Order of two Bloch levels at k = (0, 0, 3/2) in a rhombohedral lattice with space group R3̄

A particle in the infinite continuum has H = −∇² + V, with

V = −0.2 C₁ − 0.05 C₂ + 0.05 C₃
C₁ = cos 3z
C₂ = cos(x − 2z) + cos(y + 2z) + cos(x − y + 2z)
C₃ = cos(2x − y − 3z) + cos(x − 2y + 3z) + cos(x + y + 3z)

The coordinates are the phases bᵢ·r of the conventional cell's reciprocal basis, so ∇² = ∂x² + ∂x∂y + ∂y² + 0.1∂z², with energies in units of ħ²b₁²/2m. Reciprocal vectors G = (h, j, l) have integer entries with j + l − h divisible by 3, and |G|² = h² + hj + j² + 0.1l².

At Bloch vector k = (0, 0, 3/2), sector A is even under (x, y, z) → (y, −x + y, −z). Sector B is odd under (y, −x + y, −z). Bound their lowest levels, E_A and E_B, and Δ = E_B − E_A.

Bounds are rounded outwards (lower ones down, upper ones up), and each term in a sum's upper bound is rounded up. Percentages, and bounds on Δ for this V, come from the printed numbers.

Term by term V ≥ −(0.2×1 + 0.05×3 + 0.05×3) = −0.5, and subdividing the cell proves V ≥ v = −0.321.

Sector A has symmetrized waves of kinetic energy 0.225, 1.025, 1.625, …, of which six are needed.

function | kinetic energy t | mean square
f₁ = cos(3z/2) | 0.225 | 1/2
f₂ = cos(x − z/2) + cos(y + z/2) + cos(x − y + z/2) | 1.025 | 3/2
f₃ = cos(9z/2) | 2.025 | 1/2
f₄ = cos(x − 7z/2) + cos(y + 7z/2) + cos(x − y + 7z/2) | 2.225 | 3/2
f₅ = cos(2x − y − 3z/2) + cos(x − 2y + 3z/2) + cos(x + y + 3z/2) | 3.225 | 3/2
f₆ = cos(2x − y − 9z/2) + cos(x − 2y + 9z/2) + cos(x + y + 9z/2) | 5.025 | 3/2

C₁f₁ = (1/2) f₁ + (1/2) f₃
C₂f₁ = (1/2) f₂ + (1/2) f₄
C₃f₁ = (1/2) f₅ + (1/2) f₆
Vf₁ = −0.1 f₁ − 0.025 f₂ − 0.1 f₃ − 0.025 f₄ + 0.025 f₅ + 0.025 f₆

So f₁ has energy θ = 0.225 − 0.1 = 0.125, and squared couplings (after normalization) w₂ = 0.025²×3 = 0.001875, w₃ = 0.1² = 0.01, w₄ = 0.025²×3 = 0.001875, w₅ = 0.025²×3 = 0.001875 and w₆ = 0.025²×3 = 0.001875. Orthogonal to f₁, H ≥ t + v ≥ 1.025 − 0.321 = 0.704. By the Schur complement, any E below 0.704 with Σ w/(t + v − E) ≤ θ − E is a lower bound. At E = 0.113 the sum is 0.001875/0.591 + 0.01/1.591 + 0.001875/1.791 + 0.001875/2.791 + 0.001875/4.591 ≤ 0.0032 + 0.0063 + 0.0011 + 0.0007 + 0.0005 = 0.0118, and θ − E = 0.012, so E_A ≥ 0.113. Temple's inequality, with variance Σw = 0.0175 and the second level at least 0.704, gives 0.125 − 0.0175/0.579 ≥ 0.094. V averages 0 in f₃, so f₁ + u f₃ has energy (0.125 − 0.2 u + 2.025 u²)/(1 + u²), and u = 0.052 gives E_A ≤ 0.120.

Sector B starts at t = 0.225, 1.025, 1.625, …, of which six are needed.

function | t | mean square
g₁ = sin(3z/2) | 0.225 | 1/2
g₂ = sin(x − z/2) − sin(y + z/2) − sin(x − y + z/2) | 1.025 | 3/2
g₃ = sin(9z/2) | 2.025 | 1/2
g₄ = sin(x − 7z/2) − sin(y + 7z/2) − sin(x − y + 7z/2) | 2.225 | 3/2
g₅ = sin(2x − y − 3z/2) − sin(x − 2y + 3z/2) − sin(x + y + 3z/2) | 3.225 | 3/2
g₆ = sin(2x − y − 9z/2) − sin(x − 2y + 9z/2) − sin(x + y + 9z/2) | 5.025 | 3/2

C₁g₁ = −(1/2) g₁ + (1/2) g₃
C₂g₁ = (1/2) g₂ − (1/2) g₄
C₃g₁ = (1/2) g₅ − (1/2) g₆
Vg₁ = 0.1 g₁ − 0.025 g₂ − 0.1 g₃ + 0.025 g₄ + 0.025 g₅ − 0.025 g₆

Here θ = 0.225 + 0.1 = 0.325, and w₂ = 0.025²×3 = 0.001875, w₃ = 0.1² = 0.01, w₄ = 0.025²×3 = 0.001875, w₅ = 0.025²×3 = 0.001875 and w₆ = 0.025²×3 = 0.001875. E must stay below 1.025 − 0.321 = 0.704. At E = 0.31 the sum is 0.001875/0.394 + 0.01/1.394 + 0.001875/1.594 + 0.001875/2.594 + 0.001875/4.394 ≤ 0.0048 + 0.0072 + 0.0012 + 0.0008 + 0.0005 = 0.0145, and θ − E = 0.015, so E_B ≥ 0.31. Temple's inequality, with variance Σw = 0.0175, gives 0.325 − 0.0175/0.379 ≥ 0.278. V averages 0 in g₃, so g₁ + u g₃ has energy (0.325 − 0.2 u + 2.025 u²)/(1 + u²), and u = 0.059 gives E_B ≤ 0.320.

So far 0.19 ≤ Δ ≤ 0.207, which already puts A lower. Now let P project on a sector's n functions of least kinetic energy, listed above or not. Ritz's upper bound ignores the rest. Schur's lower bound keeps the couplings to them, but lowers V to −0.321 among them. Aronszajn's lowers W = V + 0.321 ≥ 0 to WP(PWP)⁻¹PW, and also bounds the second level, which Temple's inequality needs.

sector | n | Ritz (upper) | Schur | Aronszajn | Temple | (upper − best lower)/splitting | time
A | 1 | 0.125 | 0.113 | 0.113 | 0.095 | 6.0% | 5 ms
A | 3 | 0.1229 | 0.1143 | 0.1147 | 0.1047 | 4.1% | 4 ms
A | 7 | 0.11606 | 0.11561 | 0.11561 | 0.11374 | 0.23% | 4 ms
A | 18 | 0.1156406 | 0.1156384 | 0.1156384 | 0.1156211 | 0.0011% | 6 ms
B | 1 | 0.325 | 0.310 | 0.311 | 0.279 | 7.0% | 5 ms
B | 3 | 0.3224 | 0.3130 | 0.3132 | 0.3002 | 4.6% | 5 ms
B | 7 | 0.31501 | 0.31459 | 0.31459 | 0.31244 | 0.21% | 4 ms
B | 18 | 0.3146246 | 0.3146219 | 0.3146220 | 0.3145960 | 0.0013% | 6 ms

Hence 0.1989814 ≤ Δ ≤ 0.1989862, and A is lower. Among all the levels at this k (uncertified), E_A is band 1 and E_B is band 2.

First-order perturbation theory gives Δ = 0.2. Second order gives 0.125 − 0.001875/0.8 − 0.01/1.8 − 0.001875/2 − 0.001875/3 − 0.001875/4.8 ≈ 0.115148 for A, which is provably too low, by about 0.25% of |Δ|. For B it gives 0.325 − 0.001875/0.8 − 0.01/1.8 − 0.001875/2 − 0.001875/3 − 0.001875/4.8 ≈ 0.315148, which is provably too high, by about 0.26% of |Δ|.

With λV in place of V, second order predicts Δ ≈ 0.2 λ.

λ | predicted | certified Δ
−1 | −0.200 | [−0.199, −0.198]
0.25 | 0.0500 | [0.0499, 0.0500]
0.5 | 0.100 | [0.0998, 0.0999]
1 | 0.200 | [0.198, 0.199]
2 | 0.400 | [0.392, 0.393]
4 | 0.800 | [0.744, 0.745]